Certified correlations of the spin-(3/2, ½) XXZ comb with a field along z

Each cell n ∈ ℤ has spins aₙ and bₙ of lengths 3/2 and ½ (ħ = 1), and

H = Σₙ [aˣₙaˣₙ₊₁ + aʸₙaʸₙ₊₁ + 3 (aᶻₙaᶻₙ₊₁ + aᶻₙbᶻₙ) + aˣₙbˣₙ + aʸₙbʸₙ − aᶻₙ − bᶻₙ].

Bound the mean of O = aᶻₙ, averaged over n, in every ground state, and then other correlations.

Bounds, including those on probabilities, are rounded outwards (lower ones down, upper ones up). Widths and probabilities come from the printed bounds.

The spectrum of O runs from −1.5 to 1.5. A matrix-product state of bond dimension χ = 32 has energy at most U = −9.1903 per cell. A ground state of H is a trial state for H + tΣₙO, so if that operator's energy is at least L(t), then t⟨O⟩ ≥ L(t) − U.

For t = 2, that operator is the sum of the translates of

K = 0.55 (aˣ₁aˣ₂ + aʸ₁aʸ₂) + 0.45 (aˣ₂aˣ₃ + aʸ₂aʸ₃) + 2.91 aᶻ₁aᶻ₂ + 0.09 aᶻ₂aᶻ₃ + 0.37 (aˣ₁bˣ₁ + aʸ₁bʸ₁) + 0.63 (aˣ₂bˣ₂ + aʸ₂bʸ₂) + 0.03 aᶻ₁bᶻ₁ + 2.97 aᶻ₂bᶻ₂ + 0.59 aᶻ₁ + 0.31 aᶻ₂ + 0.1 aᶻ₃ + 0.07 bᶻ₁ − 1.07 bᶻ₂.

The lowest sectors of K begin at −9.24502 for total Sᶻ = −5/2, −9.242 for −3/2, −9.171 for −½, −9.228 for ½ and −9.233 for 3/2. So ⟨O⟩ ≥ (−9.246 + 9.1903)/2 ≥ −0.028.

For t = −2, take

K = 0.6 (aˣ₁aˣ₂ + aʸ₁aʸ₂) + 0.4 (aˣ₂aˣ₃ + aʸ₂aʸ₃) + 2.7 aᶻ₁aᶻ₂ + 0.3 aᶻ₂aᶻ₃ + 0.4 (aˣ₁bˣ₁ + aʸ₁bʸ₁) + 0.6 (aˣ₂bˣ₂ + aʸ₂bʸ₂) + 0.1 aᶻ₁bᶻ₁ + 2.9 aᶻ₂bᶻ₂ − aᶻ₁ − 1.6 aᶻ₂ − 0.4 aᶻ₃ − 0.2 bᶻ₁ − 0.8 bᶻ₂.

The lowest sectors of K begin at −9.224 for total Sᶻ = −3/2, −9.202 for −½, −9.144 for ½, −9.267 for 3/2 and −9.2934 for 5/2. So ⟨O⟩ ≤ (−9.294 + 9.1903)/(−2) ≤ 0.052.

Averaged over translations, any state's density matrix on the consecutive sites a₁, b₁, a₂, b₂, a₃, b₃ (written a₁…b₃) has equal marginals on its first and last four spins. Minimizing the energy over all such matrices, at round values of t picked with hindsight from the optimization below, gives:

t | L(t) | ⟨O⟩
−5 | −9.2058 | ≤ 0.0031
−2 | −9.1937 | ≤ 0.0017
−1 | −9.1922 | ≤ 0.0019
1 | −9.1923 | ≥ −0.0020
2 | −9.1937 | ≥ −0.0017
5 | −9.2059 | ≥ −0.0032

With t optimized for each side, and shown rounded, the interval closes as follows. Each row rests on separate certificates, which are not printed. Widths are fractions of the operator's spectral range.

best cluster tried of each length, by L(0) | L(0) | best t (lower, upper) | ⟨O⟩ | width | time
a₁b₁a₂ | −9.394 | 7.0, −7.06 | −0.041 to 0.042 | 2.8% | 0.1 s
a₁…b₂ | −9.392 | 7.0, −7.0 | −0.040 to 0.040 | 2.7% | 0.2 s
a₁…a₃ | −9.1922 | 1.88, −1.88 | −0.0019 to 0.0019 | 0.13% | 0.6 s
a₁…b₃ | −9.1918 | 1.7, −1.7 | −0.0017 to 0.0017 | 0.11% | 2 s

Without any U, a₁…b₃ allows −1.5 to 1.5; with U = −8.99999 (χ = 1), −0.031 to 0.032; with U = −9.1874 (χ = 2), −0.0030 to 0.0030.

The same method bounds other means. The last two columns, from the density matrix that gives L(0) and from the trial state, are uncertified.

operator | spectral range | proved on a₁…b₃ | width | at L(0) | trial state
aˣₙaˣₙ₊₁ + aʸₙaʸₙ₊₁ | 5.606 | −0.294 to −0.234 | 1.1% | −0.265 | −0.259
aᶻₙaᶻₙ₊₁ | 4.5 | −2.206 to −2.186 | 0.44% | −2.196 | −2.197
aˣₙbˣₙ + aʸₙbʸₙ | 2 | −0.149 to −0.109 | 2.0% | −0.128 | −0.128
aᶻₙbᶻₙ | 1.5 | −0.7392 to −0.7344 | 0.32% | −0.7369 | −0.7373
aᶻₙ | 3 | −0.0017 to 0.0017 | 0.11% | 0.0000 | 0.0000
(aᶻₙ)² | 2 | 2.201 to 2.216 | 0.75% | 2.209 | 2.210
bᶻₙaᶻₙ₊₁ | 1.5 | 0.7275 to 0.7350 | 0.50% | 0.7315 | 0.7319
bˣₙaˣₙ₊₁ + bʸₙaʸₙ₊₁ | 2 | 0.0084 to 0.0166 | 0.41% | 0.0122 | 0.0112
bᶻₙbᶻₙ₊₁ | 0.5 | −0.2461 to −0.2427 | 0.68% | −0.2445 | −0.2446

These averages over n have consequences. The spin aₙ has z component ±3/2 with mean probability 97.5 to 98.3%. The sign of ⟨aᶻₙ⟩ stays open.